Quantum free energy of an ion in a soft cubic cage at T = 1/2

With ħ and Boltzmann's constant 1, H = (p_x² + p_y² + p_z²)/2 + V on the whole of space, and V = −x² − y² − z² + (1/2)(x² + y² + z²)² + (1/2)x⁴ + (1/2)y⁴ + (1/2)z⁴. Bound F = −T ln Z, where Z = tr e^(−H/T).

Bounds are rounded outwards (lower ones down, upper ones up), and the gaps between them come from the printed numbers, unless stated otherwise.

Expanded, V = x⁴ + x²y² + x²z² + y⁴ + y²z² + z⁴ − x² − y² − z².

Take a Gaussian state centred at 0 with covariances [3/10, 0, 0; 0, 3/10, 0; 0, 0, 3/10] in position and [10/11, 0, 0; 0, 10/11, 0; 0, 0, 10/11] in momentum. By Wick, ⟨x⁴⟩ = 27/100, ⟨x²y²⟩ = 9/100, ⟨x²z²⟩ = 9/100, ⟨y⁴⟩ = 27/100, ⟨y²z²⟩ = 9/100, ⟨z⁴⟩ = 27/100, ⟨x²⟩ = 3/10, ⟨y²⟩ = 3/10 and ⟨z²⟩ = 3/10, so ⟨H⟩ = 15/11 + 27/100 + 9/100 + 9/100 + 27/100 + 9/100 + 27/100 − 3/10 − 3/10 − 3/10 = 849/550. The covariances' product has eigenvalues (n + ½)² = 3/11, 3/11, 3/11, and those Bose occupations give the entropy S = Σ[(n + 1)ln(n + 1) − n ln n] ≈ 0.3213. Any state has ⟨H⟩ − TS ≥ F (Gibbs–Bogoliubov), so F ≤ 1.3830.

Oscillator states |n,m,l⟩ of frequencies 5/3, 5/3 and 5/3 have ⟨H⟩ = (27/50)n² + (9/25)nm + (9/25)nl + (27/50)m² + (9/25)ml + (27/50)l² + (17/15)n + (17/15)m + (17/15)l + 143/100, whose lowest values are 1.430, 3.103, 3.103, 3.103, 5.137, 5.137, 5.137. By Peierls's inequality their Boltzmann factors sum to at most Z, so all those with n, m, l ≤ 9 together give F ≤ 1.3788.

From below, V = (5/6)x² + (5/6)y² + (5/6)z² − 91/72 + P with P = (1/2)(x² + y² + z² − 4/3)² + (1/2)(x² − 1/2)² + (1/2)(y² − 1/2)² + (1/2)(z² − 1/2)² ≥ 0. Dropping P lowers every level, and leaves a harmonic well with floor −91/72 and ω² = 5/3, 5/3, 5/3. The floor plus Σ T ln(2 sinh(ω/2T)), about −1.26389 + 0.60618 + 0.60618 + 0.60618, gives F ≥ 0.5546.

Another split, picked for its gap in a larger basis, is V = (9/2)x² + (9/2)y² + (9/2)z² − 91/8 + P with P = (1/2)(x² + y² + z² − 4)² + (1/2)(x² − 3/2)² + (1/2)(y² − 3/2)² + (1/2)(z² − 3/2)². Now keep P, and let Π project on the harmonic well's states of few quanta. The levels of ΠHΠ bound F from above. Replacing P by the smaller PΠ(ΠPΠ)⁻¹ΠP (Bazley–Fox) bounds it from below, and changes only finitely many harmonic levels, so the rest sum exactly. Gaps are relative to the estimated mean energy above V's minimum, Δ ≈ 1.94.
quanta | states | F ≥ | F ≤ | gap/Δ | time
1 | 4 | −1.906 | 2.027 | 203% | <0.01 s
2 | 10 | 0.372 | 1.400 | 53% | <0.01 s
3 | 20 | 1.215 | 1.350 | 7.0% | 0.01 s
4 | 35 | 1.291 | 1.303 | 0.62% | 0.02 s
6 | 84 | 1.2957 | 1.2972 | 0.077% | 0.06 s
8 | 165 | 1.296128 | 1.296223 | 0.0049% | 0.2 s
11 | 364 | 1.2961492 | 1.2961549 | 0.00029% | 0.9 s
14 | 680 | 1.2961502 | 1.2961505 | 1.5×10⁻⁵% | 3 s
With 20 states the first levels lie in [1.29, 1.42], [2.88, 2.95], [2.88, 2.95], [2.88, 2.95], [3.56, 5.42], [3.56, 5.42], [3.56, 5.42]. With the first split, 84 states would leave an unrounded gap of 1.1% of Δ. That split's harmonic bound beats the first row's lower bound.

These are the bounds on F over a range of temperatures, with each simple method's parameters chosen anew.
T | harmonic: F ≥ | 680 states | Gaussian: F ≤ | Peierls: F ≤
1 | −0.207 | [0.739, 0.740] | 0.894 | 0.866
1/2 | 0.554 | [1.296, 1.297] | 1.383 | 1.379
1/4 | 0.684 | [1.360, 1.361] | 1.431 | 1.430
1/8 | 0.690 | [1.362, 1.363] | 1.431 | 1.430